Two strictly correlated dipoles in a harmonic dot

In the continuous plane, two dipoles have the angle-averaged density ρ of oscillator orbitals of unit length. By radial nodes and angular momentum, the occupations are 1 in (0, 0) and 1 in (0, 1). Pairs at distance d repel with w = 1/d³. V is the least mean repulsion of any plan, a joint distribution of the two positions with density ρ.

Bounds on the repulsion are rounded outwards (lower ones down, upper ones up). Gaps come from the printed numbers.

The distance is at most r₁ + r₂, with equality on opposite sides of the centre. Its mean is therefore at most ∫rρ ≈ 1·0.88623 + 1·1.3293 ≈ 2.2155, and as w is falling and convex, V ≥ w(∫rρ) ≥ 0.0919. Convexity also makes it best to match small radii with large ones, since swapping partners brings two distances closer together whenever one pair has both larger radii. With N(r) the mean number within r, the optimal plan has N(r₁) = t and N(r₂) = 2 − t, for t uniform in (0, 1). The two radii meet at r = 1.07.

To bound its energy, cut t into K equal slices. Since w is convex, a pair's mean repulsion in a slice is at least w at its mean distance (Jensen), and at most the chord of w there, drawn across all distances that the positions' ranges allow (w at the least, if they are unbounded). For K = 5, with the chords from unrounded radii:
t | inner radius | outer radius | mean distance | repulsion ≥ | ≤
0 to 0.2 | 0 to 0.449 | 1.81 to ∞ | 0.2985 + 2.097 | 0.0727 | 0.1690
0.2 to 0.4 | 0.449 to 0.640 | 1.55 to 1.81 | 0.5490 + 1.668 | 0.0917 | 0.0976
0.4 to 0.6 | 0.640 to 0.794 | 1.36 to 1.55 | 0.7188 + 1.453 | 0.0976 | 0.1013
0.6 to 0.8 | 0.794 to 0.934 | 1.21 to 1.36 | 0.8650 + 1.286 | 0.1004 | 0.1034
0.8 to 1 | 0.934 to 1.07 | 1.07 to 1.21 | 1.0025 + 1.1401 | 0.1016 | 0.1043

Averaging over the slices, with the last upper bound standing for V in gap/V:
K | V ≥ | V ≤ | gap/V | time
1 | 0.0919 | 0.8150 | 776% | <0.01 s
2 | 0.0924 | 0.2233 | 140% | <0.01 s
5 | 0.09280 | 0.11512 | 24% | <0.01 s
20 | 0.09310 | 0.09518 | 2.2% | 0.03 s
100 | 0.093155 | 0.093323 | 0.18% | 0.1 s
500 | 0.0931628 | 0.0931793 | 0.018% | 0.7 s

The dual certificate is the Kantorovich potential u, with u′(r) = w′(r + f), where f is the partner's radius, and u(∞) = 0. Then u(r₁) + u(r₂) − w(d) is greatest on the plan, where it equals 0.3398, so V = ∫ρu − 0.3398. Uncertified values:
r | N(r) | f | w(r + f) | u(r) | u(f)
0.1 | 0.010 | 2.603 | 0.0506 | 0.3359 | 0.0545
0.22 | 0.048 | 2.23 | 0.0680 | 0.3275 | 0.0804
0.39 | 0.152 | 1.9004 | 0.0832 | 0.3110 | 0.1121
0.55 | 0.299 | 1.665 | 0.0920 | 0.2922 | 0.1397
0.68 | 0.449 | 1.499 | 0.0967 | 0.2754 | 0.1611
0.79 | 0.594 | 1.3694 | 0.0993 | 0.2605 | 0.1787
0.9 | 0.750 | 1.2476 | 0.1010 | 0.2451 | 0.1957
1 | 0.896 | 1.1423 | 0.1017 | 0.2309 | 0.2106
1.1 | 1.043 | 1.0414 | 0.1018 | 0.2166 | 0.2250
1.3 | 1.319 | 0.852 | 0.1003 | 0.1883 | 0.2518
1.5 | 1.552 | 0.679 | 0.0967 | 0.1610 | 0.2755
1.9 | 1.848 | 0.3903 | 0.0832 | 0.1121 | 0.3109